Contact forces on a line: energy bounds for AABB and AAABB with masses 1 : 2

Particles on a continuous line, at zero total momentum, have H = Σpᵢ²/2mᵢ − Σgᵢⱼ δ(xᵢ − xⱼ), with ħ = 1, masses m_A = 1 and m_B = 2, and couplings g_AA = −1, g_AB = 4 and g_BB = 3. Like particles are bosons. Bound the bottom E of the spectrum of AABB and AAABB, and test its stability.

Bounds given as decimals are rounded outwards (lower ones down, upper ones up), and decimal values of ε down. Percentages come from the printed numbers.

Pairs. If the kinetic energy is shared out as Σaᵢⱼpᵢⱼ², with pᵢⱼ conjugate to xᵢ − xⱼ, each attractive pair contributes at least −g²/4a. With μ the reduced mass, the naive a = 1/[2μ(N − 1)], for N particles, drops the pairs' overall motion, and Hall and Post's a = (mᵢ + mⱼ)/(2μΣm) does not. Their optimized version also mixes spectators' momenta into each pᵢⱼ (particles are numbered alphabetically). Percentages are gaps to the best upper bound, relative to its size.
For AABB, the attractive pairs AB and BB get a = (1/4, 1/6) and E ≥ 4 × (−16) − 27/2 = −155/2 (121%), or a = (3/8, 1/3) and E ≥ 4 × (−32/3) − 27/4 = −593/12 (41%). With p₁₃ = (p₁ − p₃)/2 − (9/37)p₂ − (57/370)p₄ and p₃₄ = (p₃ − p₄)/2, the shares can be a = (0.45203, 0.28360), rounded down, and E ≥ −43.33 (23%).
For AAABB, the attractive pairs AB and BB get a = (3/16, 1/8) and E ≥ 6 × (−64/3) − 18 = −146 (203%), or a = (9/28, 2/7) and E ≥ 6 × (−112/9) − 63/8 = −1981/24 (71%). With p₁₄ = (p₁ − p₄)/2 − (5/19)(p₂ + p₃) − (29/152)p₅ and p₄₅ = (p₄ − p₅)/2, the shares can be a = (0.42899, 0.25390), rounded down, and E ≥ −64.81 (34%).

Orderings. Cut space into the orderings of the particles, and split each contact's g into shares y and y′ for the two orderings that meet there. In one ordering, give the particles numbers u that step up by y from left to right. Completing the squares |∂ᵢΨ + 2mᵢuᵢΨ|², with Σmu shifted to 0, absorbs those shares and leaves the energy ε = −2[Σmu² − (Σmu)²/Σm], so E ≥ min ε. One choice is y = g/2. Another is Barta's, 2mᵢuᵢ = −∂ᵢ ln ψ for ψ = exp(−Σκᵢⱼ|xᵢ − xⱼ|) with κ = μg, and then ε is ψ's local energy. Mirror images are counted together.
For AABB, κ = −1/2 (AA), 8/3 (AB) and 3 (BB).
ordering | ε for y = g/2 | 2mu from ψ | its ε
AABB | −257/12 | −29/6, −35/6, 7/3, 25/3 | −569/12
ABAB | −176/3 | −29/6, −3, −1/2, 25/3 | −377/12
ABBA | −139/4 | −29/6, −3, 3, 29/6 | −1003/36
BAAB | −99/4 | −25/3, 1/2, −1/2, 25/3 | −1259/36
Halving is limited by ABAB, where u = (0, 2, 4, 6) and E ≥ −2[96 − 20²/6] = −176/3 (67%). Barta's choice is limited by AABB, and gives E ≥ −569/12 (35%).
For AAABB, κ = −1/2 (AA), 8/3 (AB) and 3 (BB).
ordering | ε for y = g/2 | 2mu from ψ | its ε
AAABB | −160/7 | −13/3, −16/3, −19/3, 5, 11 | −481/6
AABAB | −507/7 | −13/3, −16/3, −1/3, −1, 11 | −979/18
AABBA | −304/7 | −13/3, −16/3, −1/3, 17/3, 13/3 | −739/18
ABAAB | −342/7 | −13/3, −17/3, 0, −1, 11 | −289/6
ABABA | −96 | −13/3, −17/3, 0, 17/3, 13/3 | −209/6
BAAAB | −19 | −11, 1, 0, −1, 11 | −123/2
Halving is limited by ABABA, where u = (0, 2, 4, 6, 8) and E ≥ −2[160 − 28²/7] = −96 (99%). Barta's choice is limited by AAABB, and gives E ≥ −481/6 (66%).

Best shares. Maximizing min ε, with y + y′ ≥ g at each contact, is a convex problem, whose solution is rounded here. The last column compares its multipliers with the orderings' probabilities in the best one-term trial state, each rounded so that they add up to 1. For AABB:
ordering | y | ε | probability
AABB | −0.5, 2.89, 1.5 | −35.40 | 0.322 / 0.280
ABAB | 1.654, 1.11, 1.971 | −35.39 | 0.326 / 0.338
ABBA | 2.029, 1.5, 2.029 | −35.40 | 0.251 / 0.280
BAAB | 2.346, −0.5, 2.346 | −35.40 | 0.101 / 0.102
So E ≥ −35.40 (0.74%, 0.06 s).
For AAABB:
ordering | y | ε | probability
AAABB | −0.5, −0.5, 3.31, 1.5 | −48.96 | 0.163 / 0.135
AABAB | −0.5, 2.1, 0.69, 2.34 | −48.96 | 0.183 / 0.171
AABBA | −0.5, 2.52, 1.5, 1.66 | −49.09 | 0.324 / 0.349
ABAAB | 1.05, 1.9, −0.5, 2.68 | −48.97 | 0.151 / 0.152
ABABA | 1.32, 1.48, 1.48, 1.32 | −48.89 | 0.140 / 0.156
BAAAB | 2.95, −0.5, −0.5, 2.95 | −49.02 | 0.039 / 0.037
So E ≥ −49.09, and with six decimals in y, E ≥ −49.00 (1.7%, 0.03 s).

Upper bounds. The state exp(−Σ c × gap between neighbours) is continuous if each rate c depends only on the two groups that the gap separates, and an ordering then has weight Π1/c, as does its mirror image.
For AABB, ψ has c = 29/6 (A|ABB), 25/3 (B|AAB), 32/3 (AA|BB) and 47/6 (AB|AB), and the weighted mean of its ε gives E ≤ −34.78. Rates (5, 8.3, 10, 8.3) give −35.03, and a sum of six such terms gives −35.14 (4.5 s).
For AAABB, ψ has c = 13/3 (A|AABB), 11 (B|AAAB), 29/3 (AA|ABB), 10 (AB|AAB) and 16 (BB|AAA), and the weighted mean of its ε gives E ≤ −47.30. Rates (4.9, 10, 9.8, 11, 14) give −47.77, and a sum of six such terms gives −48.19 (3.1 s).

Result. The same method bounds the fragments, whose energies are the break-up thresholds. For AABB, −35.40 ≤ E ≤ −35.14. The thresholds obey E(ABB) ≥ −20.41, E(AB) + E(AB) ≥ −10.67, E(AAB) ≥ −9.80 and E(BB) + E(AA) ≥ −4.50, so AABB is stable by at least 14. For AAABB, −49.00 ≤ E ≤ −48.19. The thresholds obey E(AABB) ≥ −35.40, E(ABB) + E(AA) ≥ −20.41, E(AAB) + E(AB) ≥ −15.14 and E(AAAB) ≥ −13.43, and the rest are no lower than the last, so AAABB is stable by at least 12.